Random isotopes in a harmonic hexagonal diamond lattice: the zero-point energy

Atoms of mass 1 on the infinite hexagonal diamond lattice (puckered honeycomb layers, joined by axial bonds) have one displacement x each. A site has 3 layer bonds and 1 axial bond. A bond costs ½K(x_i − x_j)², with K = 1 (layer) and 3 (axial). Independently, with probability 1/2, each atom has its mass multiplied by 3.
Bound the quantum ground-state energy per atom, e, with ħ = 1.

Bounds and ranges, including those in percent, are rounded outwards (lower ends down, upper ends up). Gaps and other percentages come from the printed bounds.

Let ξ = 1 or 1/3 be the factor on an atom's inverse mass, so that ξ_k = ⟨ξᵏ⟩ = 2/3, 5/9, 14/27, 41/81, 122/243. With D the force-constant matrix in mass-weighted coordinates, e = ½ tr √D per atom. This is 1.16146 to 1.16155 if every ξ = 1, and 0.67057 to 0.67062 if every ξ = 1/3. It is jointly concave in the ξ's and, as a trace norm, jointly convex in their square roots. By Jensen's inequality, the uniform crystal with ξ = 2/3 gives e ≤ 0.9484, and that with ξ = 0.622 ≤ ⟨√ξ⟩² gives e ≥ 0.9160. The latter is also the energy of two pure domains, up to rounding.

At most μ₀ = 1 mode per atom can have ω > 0. The moments μ_k = tr Dᵏ per atom are sums over closed walks on the atoms. Staying has the weight 6/m, and stepping along a bond −K/m. Using one atom j times brings a factor ξ_j:
μ₁ = 6ξ₁ = 4
μ₂ = 36ξ₂ + 12ξ₁² = 76/3
μ₃ = 216ξ₃ + 216ξ₁ξ₂ = 192
μ₄ = 1296ξ₄ + 1728ξ₁ξ₃ + 948ξ₂² + 120ξ₁²ξ₂ = 14180/9
μ₅ = 7776ξ₅ + 12960ξ₁ξ₄ + 15480ξ₂ξ₃ + 1800ξ₁²ξ₃ + 1800ξ₁ξ₂² = 121696/9

Now 2e sums ω over the modes, and μ_k sums ω²ᵏ. By Hölder's inequality, e ≤ ½√(μ₀μ₁) ≤ 1.0000 and e ≥ ½√(μ₁³/μ₂) ≥ 0.7947. Polynomials that are nonnegative for ω ≥ 0 and have no odd power beyond ω, summed over the modes, do better:
(ω − 1.5)²(ω − 3)²(ω² + 9ω + 24.75) = ω⁶ − 27ω⁴ + 379.6875ω² − 820.125ω + 501.1875 ≥ 0, so 1640.25e ≤ 501.1875μ₀ + 379.6875μ₁ − 27μ₂ + μ₃, or e ≤ 0.9316.
ω(ω − 1.5)²(ω − 3)²(44ω³ + 396ω² + 1251ω + 1458) = 44ω⁸ − 1026ω⁶ + 8322.75ω⁴ − 33716.25ω² + 29524.5ω ≥ 0, so 59049e ≥ 33716.25μ₁ − 8322.75μ₂ + 1026μ₃ − 44μ₄, or e ≥ 0.8753.

Such polynomials with n double roots need the moments up to μ_2n, and the best roots are Gauss nodes. The moments are exact, from an expansion in the fluctuations of ξ with the listed number of terms.
n | μ_2n/μ_(2n−1) | terms | e ≥ | e ≤ | gap/upper bound | seconds from n − 1 to n
2 | 8.21 | 224 | 0.881 | 0.930 | 5.3% | 0.003
3 | 8.85 | 1460 | 0.9043 | 0.9215 | 1.9% | 0.006
4 | 9.21 | 8792 | 0.9123 | 0.9193 | 0.76% | 0.02
5 | 9.46 | 51578 | 0.9153 | 0.9188 | 0.38% | 0.2
6 | 9.63 | 298164 | 0.91638 | 0.91840 | 0.22% | 0.8
7 | 9.75 | 1702206 | 0.91709 | 0.91826 | 0.13% | 5
In all, 0.91709 ≤ e ≤ 0.91826.

The random mixture lies 0.1% to 0.3% above two pure domains, so zero-point motion strictly favours demixing. At other probabilities, with n = 6 or the domains for the lower bound:
probability | μ₁ | μ₂ | e ≥ | e ≤ | excess over domains
0.1 | 5.6 | 3244/75 | 1.11237 (domains) | 1.11340 | at most 0.093%
0.25 | 5 | 109/3 | 1.03900 | 1.04060 | 0.01% to 0.18%
0.75 | 3 | 15 | 0.79329 (domains) | 0.79517 | at most 0.24%
0.9 | 2.4 | 9.12 | 0.71965 (domains) | 0.72076 | at most 0.16%